The transverse-field Ising model on an 8-site fragment of the face-centred cubic lattice, at Γ = 1

With Pauli matrices on 8 sites, H = C − Γ Σ Xᵢ and C = Σ J ZᵢZⱼ over 10 bonds:
J = 1 on 1–2, 1–3, 2–5, 2–6, 3–4, 3–5, 4–5, 4–7, 5–6, 6–8
Bound the lowest energy E₀.

Bounds are rounded outwards (lower ones down, upper ones up), and the values g(b) are rounded down before they are summed. Errors come from the printed bounds.

C is least, −6, in 10 configurations, such as {1,4,6} down, which frustrates 2–5, 3–5. So −6 − 8×1 = −14 ≤ E₀ ≤ −8, the energy with every X = 1. Give each site half of its bonds' energy, of size at most ½Σ|J|. Xᵢ anticommutes with that, so E₀ ≥ −2×√(1² + 0.5²) − √(1² + 1²) − 4×√(1² + 1.5²) − √(1² + 2²) ≥ −13.098. That ignores frustration. Sharing out only 0.55C, and bounding the rest by C's minimum, E₀ ≥ −0.45×6 − 2×√(1² + 0.275²) − √(1² + 0.55²) − 4×√(1² + 0.825²) − √(1² + 1.1²) ≥ −12.588.

No off-diagonal element is positive, so E₀ ≥ min Hψ/ψ over configurations, for any ψ > 0 (Barta). Take ψ = r^(C/2) with r = 0.7. If flipping site i raises C by 2bᵢ, then Hψ/ψ = Σ g(bᵢ) with g(b) = −b/2 − 0.7ᵇ, which is at least −2.241 at b = 4, −1.843 at 3, −1.49 at 2, −1.2 at 1, −1 at 0, −0.929 at −1, −1.041 at −2, −1.416 at −3, −2.165 at −4. The worst configuration at each value of C:
C | configurations | down spins of the worst | Hψ/ψ
−6 | 10 | {1,4,6} | 2g(3) + g(2) + 4g(1) + g(0) ≥ −10.976
−4 | 36 | {2,3,7} | 2g(3) + g(2) + 2g(1) + g(0) + 2g(−1) ≥ −10.434
−2 | 56 | {4,6} | 2g(3) + 2g(1) + g(0) + 2g(−1) + g(−2) ≥ −9.985
0 | 60 | {1,4} | g(3) + g(2) + 2g(1) + 2g(−1) + g(−2) + g(−3) ≥ −10.048
2 | 52 | {3,7} | g(3) + 2g(1) + g(0) + g(−1) + g(−2) + 2g(−3) ≥ −10.045
4 | 28 | {1,7} | g(2) + g(1) + 4g(−1) + g(−3) + g(−4) ≥ −9.987
6 | 8 | {1…6} | 2g(1) + 2g(−1) + g(−2) + 2g(−3) + g(−4) ≥ −10.296
8 | 4 | {7} | g(1) + 2g(−1) + g(−2) + 3g(−3) + g(−4) ≥ −10.512
10 | 2 | {} | 2g(−1) + g(−2) + 4g(−3) + g(−4) ≥ −10.728
So Barta's bound is E₀ ≥ −10.976.

The eigenvector certifies −10.03460 ≤ E₀ ≤ −10.03459. It has mean X ≈ 0.80, and weight ≈ 0.33 on the 10 minima of C. Optimized Barta and Rayleigh bounds, with sizes counted after symmetry, and errors from that upper end relative to the 2.03459 that it gains below −8:
  log ψ ∝ C (1 parameter): −10.954 (45%) and −9.968 (3.3%)
  a weight per bond (5 parameters): −10.553 (25%) and −9.992 (2.1%)
  + ZᵢZⱼ at distance 2 (12 parameters): −10.154 (5.9%) and −10.0314 (0.16%)
  + all ZᵢZⱼ (16 parameters): −10.120 (4.2%) and −10.0328 (0.088%)
  + any function of each bᵢ (20 parameters): −10.079 (2.2%) and −10.03380 (0.039%)
Minimizing ⟨H⟩ subject only to ⟨O†O⟩ ≥ 0 needs no enumeration. It gives −10.294 (13%; 53 moments) with O spanned by 1 and single Paulis, −10.293 (13%; 97 moments) with bond ZZ too and −10.0424 (0.38%; 484 moments, 0.3 s) with all bond strings.

The two simple lower bounds at other fields, each retuned, with wC shared out among the sites and the rest bounded by C's minimum:
Γ | w | anticommutation ≥ | r | Barta ≥ | E₀ ≤
0.25 | 0.15 | −7.65 | 0.472 | −6.84 | −6.42
3 | 1 | −26.27 | 0.8602 | −25.37 | −24.76
10 | 1 | −80.73 | 0.9525 | −80.46 | −80.24